Stretching zero-point energy of 1,3-dioxole

Consider the 4 bonds to hydrogen of 1,3-dioxole (SMILES C1=COCO1), leaving out all other motion: 1 and 2 are C–H (1.108 Å, a = 2.01 Å⁻¹); 3 and 4 are C–H (1.086 Å, a = 1.89 Å⁻¹). With Δrᵢ a bond's extension and aᵢ its Morse parameter, let xᵢ = aᵢΔrᵢ ∈ ℝ, pᵢ = −i∂/∂xᵢ and yᵢ = 1 − exp(−xᵢ). Wilson's kinetic matrix and B3LYP/def2-SVP force constants, rounded and without couplings under 0.4%, give symmetric matrices g and f. In cm⁻¹, H = p·gp + y·fy, with

p·gp = 73.3(p₁² + p₂²) + 64.8(p₃² + p₄²) − 3.8p₁p₂,
y·fy = 30900(y₁² + y₂²) + 41800(y₃² + y₄²) + 1100y₁y₂.

Bound its lowest eigenvalue E. All claims are about this model, not about experiment.

Bounds, including any figure marked "at least", are rounded outwards (lower ones down, upper ones up); within lower bounds, ε and d·η/2 are rounded up, and the bonds' energies down, while the full N is shrunk slightly. The percentages below come from the printed numbers.

Uncoupled, each bond would be a Morse oscillator with energy √(gᵢᵢfᵢᵢ) − gᵢᵢ/4, in all 2·1486.65673 + 2·1629.59464 = 6232.50274. Since |2gᵢⱼpᵢpⱼ| ≤ ε(gᵢᵢpᵢ² + gⱼⱼpⱼ²) for ε = |gᵢⱼ|/√(gᵢᵢgⱼⱼ), and likewise for f, paying for the cross terms leaves the shares (0.974, 0.974, 1, 1) of the gᵢᵢ and (0.982, 0.982, 1, 1) of the fᵢᵢ. So E ≥ 2·1454.01 + 2·1629.59 = 6167.2, and with one quantum in bond 1 the next level is at least 8968.13.

Completing a square with any vector field F(x) gives p·gp ≥ div F − F·g⁻¹F. Take F = N(y − η) for a matrix N with diagonal d, so that div F = Σdᵢ(1 − yᵢ), and put η = f⁻¹d/2. What remains is a quadratic form, and

E ≥ tr N − d·η/2 whenever f − Nᵀg⁻¹N ⪰ 0.

For N = diag(1498.5, 1498.5, 1645.7, 1645.7) that matrix has the pivots 245, 0.777, 4.81, 4.81, and E ≥ 6288.4 − 68.10. The choice N = √(gf) makes the matrix vanish. Its trace is half the sum of the harmonic frequencies 2997.0, 3021.5, 3291.6, 3291.6, which before their rounding is at least 6300.8334. It has d = (1504.62, 1504.62, 1645.79, 1645.79) and η = (0.0239, 0.0239, 0.0197, 0.0197), whose unrounded values give d·η/2 ≤ 68.3919. A rounded version that passes the test exactly is N = [1504.61, −6.11, 0, 0; −6.11, 1504.61, 0, 0; 0, 0, 1645.79, 0; 0, 0, 0, 1645.79], which gives 6232.408.

From above, take the product of exp(−bᵢ(1 − mᵢ)xᵢ + bᵢyᵢ), with b = (20.53, 20.53, 25.4, 25.4) and means ⟨y⟩ = m = (0.0239, 0.0239, 0.0197, 0.0197). Its energy is 3082.378 (kinetic) + 3082.392 (variances) + 68.373 (m·fm). Ritz's method multiplies it by polynomials in y. Each distance below is to the best opposite bound, 6232.447516 or 6232.447517, relative to the anharmonic correction 68.3919.

method | bound | distance | time
N diagonal | ≥ 6220.30 | 18% | 20 ms
N on bonds that meet (6 entries) | ≥ 6232.4415 | 0.0088% | 20 ms
N full (16 entries) | ≥ 6232.4415 | 0.0088% | 2 ms
degree 0 (1 function) | ≤ 6233.15 | 1.0% | 20 ms
degree 2 (15 functions) | ≤ 6232.460 | 0.018% | 20 ms
degree 4 (70 functions) | ≤ 6232.447530 | 2.0×10⁻⁵% | 30 ms
degree 6 (210 functions) | ≤ 6232.447517 | 1.5×10⁻⁶% | 40 ms

Temple's inequality, with the variance 0.001276 at degree 6 and the next level's bound 8968.13, gives E ≥ 6232.447516. That beats the full N. So 6232.447516 ≤ E ≤ 6232.447517 for 1,3-dioxole, and the uncoupled value is too high by at least 0.055.

Forcing some entries of N to zero, and maximizing its trace again, shows what the 3 kinds of pair with the largest |NᵢⱼNⱼᵢ| are worth; the loss is the fall in the lower bound. Couplings are relative to the geometric mean of the diagonal, and the correlation of the y's is the Ritz state's.

pairs | bonds | in g | in f | correlation | loss
(1,2) | C–H, C–H | −0.026 | 0.018 | −0.022 | 12
(1,3) (1,4) (2,3) (2,4) | C–H, C–H | 0 | 0 | 0.000 | <0.3
(3,4) | C–H, C–H | 0 | 0 | 0.000 | <0.3

For other masses, recalculate the full N, and the Ritz value at degree 6 with b and m adapted to the new g. A deuteron on bond 1 makes g₁₁ = 39.54 and 5840.8954 ≤ E ≤ 5840.9017. A deuteron on bond 3 makes g₃₃ = 34.95 and 5802.7905 ≤ E ≤ 5802.7965. In this model deuterium therefore prefers bond 3 (C–H), by at least 38 cm⁻¹.

Gaps and ratios use the printed bounds unless stated. Intermediate decimals and uncertified values are each rounded from full precision. The final lower bound is from Temple's inequality. The rounded N that is printed proves less.